Positive operators on three qubits: is AB + BA ≥ 0?

X, Y, Z are Pauli matrices, and a string is a product of them. Show that A and B are nonnegative, and decide whether AB + BA ≥ 0, as it would be for numbers.
  (a) A = 9 + 4X₂ − X₃ + 4X₁X₃; B = 8 − 3X₃ + 4X₂X₃ + 2X₂Z₃
  (b) A = 7 − 4X₂ + X₃ + 2X₁X₃; B = 4 − 2X₃ + X₂X₃ − X₂Z₃
  (c) A = 5 + 2X₂ + 2X₃ − X₁X₃; B = 8 + 3X₃ + 4X₂X₃ + 3X₂Z₃
  (d) A = 6 + X₂ + 2X₃ + 3X₁X₃; B = 6 − 2X₃ + X₂X₃ + 4X₂Z₃

Bounds are rounded outwards (lower ones down, upper ones up).

(a) A sum Σ aP of mutually anticommuting strings squares to Σ a², so it is at least −√(Σ a²). Splitting the terms into such groups,
  4X₂ − X₃ + 4X₁X₃ ≥ −9 (term by term)
and A ≥ 0. Likewise
  4X₂X₃ + 2X₂Z₃ ≥ −√(16 + 4) = −2√5
  −3X₃ ≥ −3
and B ≥ 5 − 2√5 ≥ 0.52. If A and B commuted, that would settle it. But AB − BA = 4iX₂Y₃ − 16iX₁X₂Y₃.

Anticommuting pairs drop out of the symmetric product: AB + BA = 150 + 48X₂X₃ − 38X₃ + 16Z₃ + 56X₂ − 24X₁ + 32X₁X₂ + 64X₁X₃ + 36X₂Z₃. The question is whether M = AB + BA = 150 + 2H is nonnegative, where H = 24X₂X₃ − 19X₃ + 8Z₃ + 28X₂ − 12X₁ + 16X₁X₂ + 32X₁X₃ + 18X₂Z₃.

Take these blocks side by side (unnormalized, with Z = 1 on ↑):
  |↑⟩ − |↓⟩ on site 1, with ⟨X₁⟩ = −1
  |↑⟩ − |↓⟩ on site 2, with ⟨X₂⟩ = −1
  7|↑⟩ + 6|↓⟩ on site 3, with ⟨X₃⟩ = 84/85, ⟨Z₃⟩ = 13/85
A term's mean is the product of its parts' means in the blocks. This gives ⟨H⟩ = 24·(−1)·(84/85) − 19·(84/85) + 8·(13/85) + 28·(−1) − 12·(−1) + 16·(−1)·(−1) + 32·(−1)·(84/85) + 18·(−1)·(13/85) = −1286/17 ≤ −75.6470. Then ⟨M⟩ = 150 + 2·(−1286/17) = −22/17 ≤ −1.2941, so the inequality is false. M's least eigenvalue (uncertified) is about −1.327.

(b) Grouping the terms,
  −4X₂ + X₃ + 2X₁X₃ ≥ −7 (term by term)
and A ≥ 0. Likewise
  −2X₃ − X₂Z₃ ≥ −√(4 + 1) = −√5
  X₂X₃ ≥ −1
and B ≥ 3 − √5 ≥ 0.76. But AB − BA = 2iX₂Y₃ + 4iX₁X₂Y₃.

Now AB + BA = 52 + 30X₂X₃ − 28X₃ + 8Z₃ − 30X₂ − 8X₁ + 4X₁X₂ + 16X₁X₃ − 14X₂Z₃. The question is whether M = AB + BA = 52 + 2H is nonnegative, where H = 15X₂X₃ − 14X₃ + 4Z₃ − 15X₂ − 4X₁ + 2X₁X₂ + 8X₁X₃ − 7X₂Z₃.

Take these blocks side by side:
  |↑⟩ + |↓⟩ on site 1, with ⟨X₁⟩ = 1
  3|↑↑⟩ − 2|↑↓⟩ + 3|↓↑⟩ − 2|↓↓⟩ on sites 2 and 3, with ⟨X₂⟩ = 1, ⟨X₃⟩ = ⟨X₂X₃⟩ = −12/13, ⟨Z₃⟩ = ⟨X₂Z₃⟩ = 5/13
This gives ⟨H⟩ = 15·(−12/13) − 14·(−12/13) + 4·(5/13) − 15 − 4 + 2 + 8·(−12/13) − 7·(5/13) = −344/13 ≤ −26.4615. Then ⟨M⟩ = 52 + 2·(−344/13) = −12/13 ≤ −0.9230, so the inequality is false. M's least eigenvalue is about −0.974.

(c) Grouping the terms,
  2X₂ + 2X₃ − X₁X₃ ≥ −5 (term by term)
and A ≥ 0. Likewise
  4X₂X₃ + 3X₂Z₃ ≥ −√(16 + 9) = −5
  3X₃ ≥ −3
and B ≥ 0. But AB − BA = −12iX₂Y₃ + 6iX₁X₂Y₃.

Now AB + BA = 92 + 52X₂X₃ + 78X₃ + 12Z₃ + 48X₂ − 6X₁ − 8X₁X₂ − 16X₁X₃ + 30X₂Z₃. The question is whether M = AB + BA = 92 + 2H is nonnegative, where H = 26X₂X₃ + 39X₃ + 6Z₃ + 24X₂ − 3X₁ − 4X₁X₂ − 8X₁X₃ + 15X₂Z₃.

Take these blocks side by side:
  |↑⟩ − |↓⟩ on site 1, with ⟨X₁⟩ = −1
  |↑⟩ − |↓⟩ on site 2, with ⟨X₂⟩ = −1
  3|↑⟩ − 2|↓⟩ on site 3, with ⟨X₃⟩ = −12/13, ⟨Z₃⟩ = 5/13
This gives ⟨H⟩ = 26·(−1)·(−12/13) + 39·(−12/13) + 6·(5/13) + 24·(−1) − 3·(−1) − 4·(−1)·(−1) − 8·(−1)·(−12/13) + 15·(−1)·(5/13) = −622/13 ≤ −47.8461. Then ⟨M⟩ = 92 + 2·(−622/13) = −48/13 ≤ −3.6923, so the inequality is false. M's least eigenvalue is about −3.695.

(d) Grouping the terms,
  X₂ + 2X₃ + 3X₁X₃ ≥ −6 (term by term)
and A ≥ 0. Likewise
  −2X₃ + 4X₂Z₃ ≥ −√(4 + 16) = −2√5
  X₂X₃ ≥ −1
and B ≥ 5 − 2√5 ≥ 0.52. But AB − BA = −16iX₂Y₃ − 24iX₁X₂Y₃.

Now AB + BA = 64 + 8X₂X₃ + 2X₃ + 8Z₃ + 16X₂ − 12X₁ + 6X₁X₂ + 36X₁X₃ + 48X₂Z₃. The question is whether M = AB + BA = 64 + 2H is nonnegative, where H = 4X₂X₃ + X₃ + 4Z₃ + 8X₂ − 6X₁ + 3X₁X₂ + 18X₁X₃ + 24X₂Z₃.

Take these blocks side by side:
  |↑⟩ + |↓⟩ on site 1, with ⟨X₁⟩ = 1
  3|↑↑⟩ − |↑↓⟩ − 3|↓↑⟩ + |↓↓⟩ on sites 2 and 3, with ⟨X₂⟩ = −1, ⟨X₃⟩ = −3/5, ⟨Z₃⟩ = 4/5, ⟨X₂X₃⟩ = 3/5, ⟨X₂Z₃⟩ = −4/5
This gives ⟨H⟩ = 4·(3/5) − 3/5 + 4·(4/5) + 8·(−1) − 6 + 3·(−1) + 18·(−3/5) + 24·(−4/5) = −42. Then ⟨M⟩ = 64 + 2·(−42) = −20, so the inequality is false. M's least eigenvalue is about −20.000.